TM gap above band 3 of a hexagonal photonic crystal of round rods, with plane group p3

Light in the plane of an infinite crystal obeys −∇²E = (2πν)² εE, for the field perpendicular to the plane, where ν is 1 over the vacuum wavelength. The cell is spanned by two unit vectors 120° apart. With centres in fractional coordinates, ε = 12 in discs of radius 0.12 centred at (0, 2/3), (1/3, 1/3) and (2/3, 0); ε = 12 in discs of radius 0.06 centred at (0.4, 0.05), (0.65, 0.6) and (0.95, 0.35); and ε = 1 elsewhere. Bound max ν₃(k) and min ν₄(k) over the Brillouin zone.

Bounds, including that on |k|, are rounded outwards (lower ones down, upper ones up). So are the percentages that bound gap/midgap, which come from the printed bounds on ν.

Wave vectors are listed in the reciprocal basis, so exp(2πi G·r) is periodic for integers G = (h, j), and |G|² = (4/3)[h² + hj + j²]. The discs fill f = 3×π×0.12²/(√3/2) ≈ 0.1567 and 3×π×0.06²/(√3/2) ≈ 0.03918 of the cell. So ε has mean 3.155 and Fourier coefficients 11 × Σ f F S, where F = 2J₁(x)/x at x = 2π|G| × radius, and S is the mean of exp(−2πi G·r) over the centres. These are the first few, with each entry calculated from unrounded values:

G | G² | x | F | S | coefficient
(1, 0) | 4/3 | 0.87, 0.44 | 0.908, 0.976 | 0, −0.149 + 0.177i | −0.063 + 0.074i
(1, 1) | 4 | 1.51, 0.75 | 0.741, 0.931 | −0.5 + 0.866i, −0.420 − 0.753i | −0.808 + 0.805i
(2, 0) | 16/3 | 1.74, 0.87 | 0.666, 0.908 | 0, 0.270 + 0.196i | 0.106 + 0.077i
(1, 2) | 28/3 | 2.30, 1.15 | 0.468, 0.843 | 0, −0.333 + 0.539i | −0.121 + 0.196i
(2, 1) | 28/3 | 2.30, 1.15 | 0.468, 0.843 | 0, 0.466 + 0.132i | 0.169 + 0.048i
(3, 0) | 12 | 2.61, 1.31 | 0.358, 0.801 | 1, 0.616 + 0.056i | 0.830 + 0.019i
(2, 2) | 16 | 3.02, 1.51 | 0.221, 0.741 | −0.5 − 0.866i, −0.333 + 0.392i | −0.297 − 0.205i

Write [g] for a function's matrix in the kept plane waves. Ritz's method, with [ε], gives upper bounds. By Cauchy–Schwarz, multiplication by a positive g is at least the operator that is [1/g]⁻¹ on those waves and 0 on the rest. Apply that to g = c − ε, with a constant c > 12. The omitted waves then decouple and see ε = c. So replacing [ε] by c − [1/g]⁻¹ gives lower bounds, so long as each omitted wave has |k + G|² ≥ cν².

Symmetry and time reversal leave 1/6 of the zone, a triangle with corners Γ = (0, 0), K′ = (2/3, −1/3) and K = (1/3, 1/3). There |k| ≤ 0.667, so c = (least omitted |G| − 0.667)²/0.73², rounded down, serves up to ν = 0.73. Where a coarse search puts the edges:

waves | next G² | c | ν₃ at Γ | ν₄ at M = (1/2, 0) | time
13 | 16/3 | 5.06 | ≤ 0.499, no lower bound | ≤ 0.686, no lower bound | 3 ms
43 | 52/3 | 22.9 | [0.445, 0.467] | [0.574, 0.652] | 8 ms
121 | 48 | 73.5 | [0.4611, 0.4641] | [0.6266, 0.6341] | 55 ms
349 | 388/3 | 215 | [0.46323, 0.46378] | [0.6312, 0.6327] | 1.0 s

With 349 waves, the symmetry points and corners have:

k | vacuum ν² | ν₃ | ν₄
Γ | 0, 4/3 (×6) | [0.463, 0.464] | [0.660, 0.662]
M = (1/2, 0) | 1/3 (×2), 1 (×2) | [0.438, 0.439] | [0.631, 0.633]
K′ | 4/9 (×3), 16/9 (×3) | [0.354, 0.355] | [0.678, 0.680]

The quadratic form is convex in k. So on a triangle, the top Ritz value in the centre's three lowest states is greatest at a corner, and bounds ν₃ from above. Five triangles give ν₃ ≤ 0.4881:

corners | its ν there
Γ, (1/3, −1/6), (1/6, 1/6) | 0.4881, 0.4555, 0.4555
(1/6, 1/6), (1/3, −1/6), (1/3, 1/12) | 0.4456, 0.4648, 0.4393
(1/6, 1/6), (1/3, 1/12), K | 0.4373, 0.4441, 0.3656
(1/3, −1/6), (1/2, 0), K | 0.4811, 0.4426, 0.4198
(1/3, −1/6), K′, (1/2, 0) | 0.4435, 0.3701, 0.4637

For ν₄, take the lower-bound form, replace it by its tangent in k at the centre, and add a large penalty, of rank three, on its own three lowest states there. The least eigenvalue is then at most ν₄², and concave in k, so it's least at a corner. Five triangles give ν₄ ≥ 0.6074:

corners | its ν there
Γ, (1/3, −1/6), (1/6, 1/6) | 0.6442, 0.6325, 0.6325
(1/6, 1/6), (1/3, −1/6), (1/3, 1/12) | 0.6423, 0.6274, 0.6340
(1/6, 1/6), (1/3, 1/12), K | 0.6477, 0.6316, 0.6677
(1/3, −1/6), (1/2, 0), K | 0.6085, 0.6259, 0.6306
(1/3, −1/6), K′, (1/2, 0) | 0.6424, 0.6663, 0.6074

Now bisect the worst cell repeatedly, each half keeping its parent's bound if that is better.

triangles | max ν₃ ≤ | min ν₄ ≥ | gap/midgap ≥ | time
1 + 1 | 0.5456 | 0.5886 | 7.5% | 0.4 s
5 + 5 | 0.4881 | 0.6074 | 21.7% | 2.5 s
20 + 20 | 0.4639 | 0.6274 | 29.9% | 10 s
20 + 80 | 0.4639 | 0.6311 | 30.5% | 29 s

So 0.4639 < ν < 0.6311 has no TM mode. Conversely ν₃ ≥ 0.46323 at Γ and ν₄ ≤ 0.6327 at M = (1/2, 0), which encloses both edges and limits the ratio to 31.0%. Before rounding, the cutoff's uncertainty in those two levels makes up nearly all of the enclosures' combined width. Those two Ritz states hold 94% and 74% of their electric energy where ε = 12.

TE modes fill this gap: band 1 runs from 0 at Γ to above 0.528 at K′ and band 2 runs from below 0.487 at M = (1/2, 0) to above 0.729 at Γ.

With 151 waves and other sizes:

radius | max ν₃ | min ν₄
0.105, 0.045 | [0.496, 0.501] | [0.717, 0.730]
0.115, 0.055 | [0.471, 0.476] | [0.653, 0.664]
0.125, 0.065 | [0.450, 0.454] | [0.598, 0.607]
0.135, 0.075 | [0.431, 0.435] | [0.551, 0.558]

Raising ε anywhere lowers every frequency, so 0.501 < ν < 0.551 stays free of TM modes even if each radius errs independently by up to 0.015.